Choosing operators to bound an observable: 3 electrons in 3 orbitals of CH₂=CHCH₂···CH₃···H with C1 1.75 Å from C5 and 1.76 Å from H13

The reacting complex CH₂=CHCH₂···CH₃···H, with C1 1.75 Å from C5 and 1.76 Å from H13, in a straight line. We keep 3 electrons in 3 localized ROHF/6-31G orbitals of the doublet, and freeze the other 30. Filled in the mean field: 1 = σ(C1–C5). Half filled: 2 = s(H13). Empty: 3 = σ*(C1–C5).

Let a_p and b_p remove an up and a down electron from orbital p, and E_pq = a_p†a_q + b_p†b_q. Then H = Σ h_pq E_pq + ½ Σ (pq|rs) (E_pq E_rs − δ_qr E_ps) is defined by these rounded integrals, with h_pq = h_qp and (pq|rs) = (qp|rs) = (rs|pq). Any others are set to zero. That can drop small repulsion integrals, apart from their mean field, which we add to h. With that and the rounding, this H is only a model of the active space. Energies are in millihartree.
h11 = −1355, h22 = −860, h33 = −717, h12 = 10, h13 = −46, h23 = 61
(11|11) = 566, (11|22) = 239, (11|33) = 545, (22|22) = 572, (22|33) = 254, (33|33) = 569
(12|12) = 29, (13|13) = 145, (23|23) = 27
(11|12) = 59, (11|13) = 5, (11|23) = −44, (22|12) = −69, (22|13) = 29, (22|23) = 70, (33|12) = 52, (33|13) = 19, (33|23) = −39
(12|13) = −26, (12|23) = −25, (13|23) = 30

E₀ is the lowest energy of this finite-basis H for 3 electrons with total spin 1/2. ⟨H⟩ is linear in the moments γ_pq = ⟨E_pq⟩ and Γ(pq|rs) = ⟨E_pq E_rs⟩ − δ_qr γ_ps, the spin-free one- and two-electron reduced density matrices (RDMs). As H is real, we can take the state to be real, with γ_pq = γ_qp and Γ(pq|rs) = Γ(rs|pq) = Γ(qp|sr). Minimizing ⟨H⟩ over all values of the moments that meet a chosen set of necessary conditions is a semidefinite program, and gives a lower bound (the variational 2-RDM method, or bootstrap).

Our operators are the excitations E_pq, the triplet excitations M_pq = √6 b_p†a_q, the singlet pairs S_pq = b_q a_p + b_p a_q, the triplet pairs T_pq = √6 a_q a_p, the hole pairs S† and T†, and c_p = √2 a_p and c†. The square roots only clear fractions. Averaging a state over all directions of its spin leaves γ and Γ unchanged, so we always do so, for trial states too. Then γ and Γ determine the averages of our operators' products. Normal ordering gives
⟨E_pq†E_rs⟩ = δ_pr γ_qs + Γ(qp|rs)
⟨S_pq†S_rs⟩ = Γ(pr|qs) + Γ(ps|qr)
For holes, add 2δ_pq w_rs + 2δ_rs w_pq − δ_ps w_rq − δ_rq w_ps to each Γ(pq|rs), where w = δ − γ.

The N-representability conditions that we impose are:
- Sum rules, two for the number of electrons and one for the total spin: Σ γ_pp = 3, Σ_r Γ(pq|rr) = 2γ_pq and Σ Γ(pq|qp) = 0.
- Box bounds: 0 ≤ γ_pp ≤ 2, 0 ≤ Γ(pp|qq) ≤ 4, and any other γ is within ±1 and Γ within ±2.
- ⟨A†A⟩ ≥ 0 for each single operator A above.
- The square O†O has ⟨O†O⟩ ≥ 0 for every real combination O of the operators in a chosen basis, so that their moment matrix ⟨A†B⟩ is positive semidefinite. It has a block for each type of operator, and the constant 1 counts as type E. Complete blocks give the P (S, T), Q (S†, T†) and G (E, M) conditions.

This H is small enough to diagonalize, so we do that first. To make a trial state, we take the main kets of the exact lowest state, and optimize and round their amplitudes. This trial state, which we don't normalize, gives an upper bound. In its kets, pq creates the singlet pair a_p†b_q† + a_q†b_p†, pp creates a_p†b_p†, and a lone p creates a_p†.
ψ = 200|11 2⟩ − 23|33 2⟩ − 10|23 1⟩ − 6|22 3⟩ + 6|33 1⟩ − 4|13 2⟩ + 2|22 1⟩
Its energy is U ≈ −2574.974, and its correlation energy, counted from its first ket, is 20. The orbitals hold 1.97, 1.00 and 0.03 electrons. By the gap we mean U minus the lower bound, and by a gain or loss a rise or fall of the lower bound. We also solve with complete blocks beforehand, and use that bound and E₀ to judge our progress and decide when to stop.

We want to bound X = γ13 in the lowest state with this number and spin. It is the density matrix's element between orbitals 1 and 3, and is 0.008 in ψ. That lowest state has ⟨H⟩ ≤ U, so we add that to the conditions, and find the least and the greatest X that they allow. We start with these operators in the basis:
Complete blocks: M, S, T

We first find the interval that complete blocks allow, so that we can stop if ours gets nearly as narrow. At each step we look for single operators or groups of up to three that would rule out the solution at either end, and shortlist them by cheap estimates that use ψ. We try each candidate by solving for both ends again, and keep the one that narrows the interval most per operator. Those that we show or work through are picked afterwards: the winner, the best for each end and for the energy, and a sample that favours the better ones. We give each with the lowest eigenvalue that its block would have at each end's solution, and with what it would gain for the energy's own lower bound. The ends are rounded outwards, and their rises and falls follow from the rounded ends. Choices are made before rounding, and ties or very near ties are broken arbitrarily. Gains, losses and computed bounds follow from the rounded gaps, so a very small gain or loss shows as zero. Moments, matrix entries, weights and other diagnostics are each rounded from unrounded values, so they can disagree in the last digits, or show as zero when small. Numbers are computed in floating point unless they are called proved. Proved bounds are also rounded outwards, and the proof rounds U up. By the minimizer we mean the optimal moments, taken near their analytic centre if they aren't unique.

Step 1. Now −0.189 ≤ X ≤ 0.146, and the gap is 15.18. We try 16 candidates, and show 7.
The solution with the least X has γ12 = −0.16 (−0.02 in ψ; coefficient 20 in ⟨H⟩, counting every term with this moment), γ22 = 1.038 (1.00 in ψ), γ11 = 1.85, Γ(11|22) = 1.89, Γ(12|21) = −0.94, Γ(12|22) = −0.03 and Γ(22|22) = 0.08. For O = S22† − 0.9 S12†,
⟨O†O⟩ = [4 − 4γ22 + 2Γ(22|22)] + 0.81[2 − γ11 − γ22 + Γ(11|22) + Γ(12|21)] − 1.8[2Γ(12|22) − 2γ12] = 0.01 + 0.05 − 0.47 = −0.41, against 0.006 in ψ.
add | eigenvalue at the least X | at the greatest | rise of the least X | fall of the greatest | gain for the energy
E12, E21, E32 | −0.043 | −0.023 | 0.005 | 0.004 | 1.11
S11†, S12† | −0.057 | −0.083 | 0.015 | 0.025 | 4.29
S11†, S22†, S33† | −0.41 | −0.28 | 0.047 | 0.028 | 5.89
S11†, S33† | 0.031 | −0.023 | 0.000 | 0.005 | 0.00
S12†, S22† | −0.24 | −0.13 | 0.095 | 0.065 | 11.38
S13†, S22† | −0.043 | −0.0035 | 0.026 | 0.001 | 0.85
S22†, S23† | −0.015 | −0.0091 | 0.004 | 0.002 | 0.57
We keep S12† and S22†.

Step 2. Now −0.094 ≤ X ≤ 0.081, and the gap is 3.80. We try 9 candidates, and show 6.
The solution with the least X has Γ(12|12) = −0.11 (0.00 in ψ; coefficient 29 in ⟨H⟩), γ11 = 1.95, γ22 = 1.00, Γ(11|11) = 1.92 and Γ(22|22) = 0.01. For O = S11† + S22†,
⟨O†O⟩ = [4 − 4γ11 + 2Γ(11|11)] + [4 − 4γ22 + 2Γ(22|22)] + 4Γ(12|12) = 0.04 + 0.02 − 0.44 = −0.38, against 0.059 in ψ.
add | at the least | at the greatest | rise | fall | energy
E12, E13 | 0.0026 | −0.0062 | 0.000 | 0.001 | 0.09
E12, E13, E21 | −0.010 | −0.018 | 0.001 | 0.003 | 0.31
E12, E13, E31 | −0.018 | −0.024 | 0.004 | 0.007 | 1.01
S11† | −0.19 | −0.18 | 0.022 | 0.019 | 1.89
S13† | −0.012 | −0.025 | 0.004 | 0.023 | 1.20
S23† | −0.013 | −0.000001 | 0.007 | 0.000 | 0.16
We keep S11†, which puts a singlet pair into σ(C1–C5).

Step 3. Now −0.0720 ≤ X ≤ 0.0613, and the gap is 1.909. We try 7 candidates.
The solution with the greatest X has Γ(11|13) = 0.07 (0.01 in ψ; coefficient 10 in ⟨H⟩) and Γ(11|12) = −0.041 (−0.010 in ψ; coefficient 118 in ⟨H⟩). For A = S13†, B = S11† and C = S12†,
⟨A†A⟩ = 2 − γ11 − γ33 + Γ(11|33) + Γ(13|31) = 0.001
⟨A†B⟩ = −2γ13 + 2Γ(11|13) = 0.018, ⟨B†B⟩ = 4 − 4γ11 + 2Γ(11|11) = 0.02
⟨A†C⟩ = −γ23 + Γ(11|23) + Γ(12|31) = 0.019, ⟨B†C⟩ = −2γ12 + 2Γ(11|12) = −0.024, ⟨C†C⟩ = 2 − γ11 − γ22 + Γ(11|22) + Γ(12|21) = 0.03
So O = A − 0.7B − 0.7C has ⟨O†O⟩ = −0.050, against 0.038 in ψ.
add | at the least | at the greatest | rise | fall | energy
E11, E13, E31 | −0.0088 | −0.0086 | 0.0070 | 0.0058 | 0.190
E12, E13, E31 | −0.015 | −0.015 | 0.0063 | 0.0070 | 0.480
E12, E13, E32 | −0.010 | −0.00053 | 0.0020 | 0.0000 | 0.049
E13, E31 | −0.0022 | −0.0036 | 0.0003 | 0.0013 | 0.186
S13† | −0.013 | −0.025 | 0.0125 | 0.0260 | 0.665
S23† | −0.026 | −0.010 | 0.0130 | 0.0022 | 0.424
S33† | −0.050 | −0.048 | 0.0163 | 0.0127 | 0.588
We keep S13†, which puts a singlet pair into σ(C1–C5) and σ*(C1–C5).

Step 4. Now −0.0595 ≤ X ≤ 0.0353, and the gap is 1.244. We try 6 candidates.
The solution with the least X has Γ(11|12) = −0.038 (−0.010 in ψ; coefficient 118 in ⟨H⟩) and γ12 = −0.025 (−0.015 in ψ; coefficient 20 in ⟨H⟩). For A = E22, B = E12 and C = E11,
⟨A†A⟩ = γ22 + Γ(22|22) = 1.0027
⟨A†B⟩ = Γ(12|22) = −0.0135, ⟨B†B⟩ = γ22 + Γ(12|21) = 0.018
⟨A†C⟩ = Γ(11|22) = 1.9639, ⟨B†C⟩ = γ12 + Γ(11|12) = −0.063, ⟨C†C⟩ = γ11 + Γ(11|11) = 3.888
So O = A − 0.9B − 0.5C has ⟨O†O⟩ = −0.0070, against 0.033 in ψ.
add | at the least | at the greatest | rise | fall | energy
E11, E12, E22 | −0.0042 | 0.0055 | 0.0015 | 0.0000 | 0.073
E11, E12, E32 | −0.0029 | 0.0046 | 0.0001 | 0.0000 | 0.000
E12, E32 | −0.0018 | 0.0050 | 0.0000 | 0.0000 | 0.000
E13, E31 | −0.00060 | 0.0018 | 0.0001 | 0.0000 | 0.111
S23† | −0.023 | −0.0029 | 0.0161 | 0.0032 | 0.387
S33† | −0.048 | −0.014 | 0.0212 | 0.0023 | 0.626
We keep S33†, which puts a singlet pair into σ*(C1–C5).

Step 5. Now −0.0383 ≤ X ≤ 0.0330, and the gap is 0.618. We try 2 candidates.
The solution with the least X has Γ(12|21) = −0.991 (−0.980 in ψ; coefficient 29 in ⟨H⟩) and Γ(12|22) = −0.008 (−0.012 in ψ; coefficient −138 in ⟨H⟩). For A = S12†, B = S22† and C = S23†,
⟨A†A⟩ = 2 − γ11 − γ22 + Γ(11|22) + Γ(12|21) = 0.009
⟨A†B⟩ = −2γ12 + 2Γ(12|22) = 0.005, ⟨B†B⟩ = 4 − 4γ22 + 2Γ(22|22) = 0.003
⟨A†C⟩ = −γ13 + Γ(12|23) + Γ(13|22) = 0.121, ⟨B†C⟩ = −2γ23 + 2Γ(22|23) = −0.03, ⟨C†C⟩ = 2 − γ22 − γ33 + Γ(22|33) + Γ(23|32) = 0.99
So O = A − 0.6B − 0.1C has ⟨O†O⟩ = −0.014, against 0.0067 in ψ.
add | at the least | at the greatest | rise | fall | energy
E12, E32 | −0.0052 | 0.0018 | 0.0006 | 0.0000 | 0.002
S23† | −0.015 | −0.0049 | 0.0171 | 0.0053 | 0.311
We keep S23†, which puts a singlet pair into s(H13) and σ*(C1–C5).

We have added 6 operators. We stop here, because little is left to gain in this way. A greedy search for the energy's bound, in which we allow larger groups, would have added the same ones.
basis | least X | greatest X | energy's gap
chosen for X | −0.022 | 0.028 | 0.307
complete | −0.021 | 0.028 | 0.296

For a proof, we bound H + fX from below with our basis, where 1/|f| is about the multiplier of the energy condition at each end. The certificates, rounded to rational numbers and verified in exact arithmetic, prove that in every state with this number and spin:
⟨H⟩ + 25X ≥ −2575.51, so ⟨H⟩ ≤ −2574.97 gives X ≥ −0.022.
⟨H⟩ − 25X ≥ −2575.67, so ⟨H⟩ ≤ −2574.97 gives X ≤ 0.028.
So we have proved −0.022 ≤ X ≤ 0.028 in the lowest state of this H with this number and spin. The exact state from our earlier diagonalization has X ≈ 0.003.